Rydberg blockade on an 11-site patch of the kagome lattice, at detuning Δ = 0

11 atoms sit on a triangular grid of spacing 1 (dots are empty):
 .   .   .   1   2
   .   3   .   4
 .   5   6   7   .
   8   .   9   .
10  11   .   .   .
A radius of 2.3 blockades 32 pairs. No such pair may be doubly excited. In units of half the Rabi frequency, H = −Σ σˣᵢ − Δk on the allowed configurations, where k counts excited atoms and Δ = 0. Bound the lowest energy E₀.

Bounds, including those on Hψ/ψ, ⟨k⟩ and the cliques' levels, are rounded outwards (lower ones down, upper ones up). Widths come from the printed bounds.

Keeping the blockade only inside the cliques {1,2,4,7}, {3,5,6,8,9}, {10,11} enlarges the space, which can only lower the energy. Each clique is then a superatom whose drive grows as √size, with lowest level −√5 > −2.237, −√4 = −2 and −√2 > −1.415, so E₀ ≥ −2.237 − 2 − 1.415 = −5.652.

Off-diagonal elements are ≤ 0, so E₀ ≥ min Hψ/ψ for any ψ > 0 (Barta). The N(k) configurations with k excitations leave at most F(k) atoms free to be excited. Take ψ = 0.52ᵏ. Then Hψ/ψ (last column) is lowest for an excited set that leaves the most free:
k | N | such a set | its free atoms | F | −k/0.52 − 0.52F ≥
0 | 1 | {} | {1…11} | 11 | −5.72
1 | 11 | {2} | {3,5,6,8,9,10,11} | 7 | −5.57
2 | 23 | {2,10} | {3,6,9} | 3 | −5.41
3 | 5 | {1,9,10} | {} | 0 | −5.77
So this ψ gives E₀ ≥ −5.77. From above, ψ = 0.45ᵏ weights the rows by N×0.2025ᵏ ≈ 1, 2.23, 0.943, 0.0415. The unrounded weights give ⟨k⟩ ≥ 1.006, so E₀ ≤ −(2/0.45)⟨k⟩ ≤ −4.47.

Now let ψ be any function of k. Barta gives E₀ ≥ −5.55 if every ratio r(k) = ψ(k+1)/ψ(k) has F(k)r(k) ≤ 5.55 − k/r(k−1). Rounding each down:
  r(0) = 5.55/11 → 0.5045
  r(1) = (5.55 − 1/0.5045)/7 → 0.5096
  r(2) = (5.55 − 2/0.5096)/3 → 0.5417
and finally 5.55 − 3/0.5417 ≈ 0.012 ≥ 0. This is a tridiagonal eigenproblem with squared off-diagonals (k+1)F(k) = 11, 14, 9. Rayleigh's upper bound replaces F(k) by its mean (k+1)N(k+1)/N(k), giving 11, 2²×23/11 ≈ 8.36, 3²×5/23 ≈ 1.96.

Or each excited atom brings its own factor:
atoms | neighbours | factor | true occupation ≈
2, 10 | 2: {1,4,7} | 0.67 | 0.25
1, 11 | 1: {2,3,4,6,7} | 0.52 | 0.10
4, 8 | 4: {1,2,3,6,7,9} | 0.37 | 0.06
3, 9 | 3: {1,4…9} | 0.52 | 0.10
5, 7 | 5: {3,6…11} | 0.37 | 0.04
6 | 6: {1,3,4,5,7,8,9,11} | 0.42 | 0.06
Of the 40 configurations, none is worse than the first of these three:
  {4,5} excited, none free: −2/0.37 ≥ −5.406
  {4,8} excited, none free: −2/0.37 ≥ −5.406
  {2,6,10} excited, none free: −2/0.67 − 1/0.42 ≥ −5.367
So E₀ ≥ −5.406, against −5.77 with one factor.

Barta's and Rayleigh's bounds, each optimized separately, with parameters counted after symmetry and widths relative to the 4.6212 that driving provably gains:
  ψ(k), from the two tridiagonal eigenvalues (3 parameters): [−5.5484, −4.5008], 23%
  a factor per excited atom (6 parameters): [−5.3411, −4.5989], 16%
  × a function of k (8 parameters): [−4.8801, −4.6093], 5.9%
  × a factor per free atom (13 parameters): [−4.6633, −4.6206], 0.92%
  × pair factors at distance 2 in the blockade graph (18 parameters): [−4.6382, −4.6207], 0.38%
  eigenvector (all 40 configurations): [−4.6213, −4.6212]

Eigenvectors also give E₀ ≥ −4.3498 at Δ = −0.25 and −4.9198 at 0.25. By concavity in Δ, the ground state's ⟨k⟩ lies between 4(4.6212 − 4.3498) = 1.0856 and 4(4.9198 − 4.6212) = 1.1944.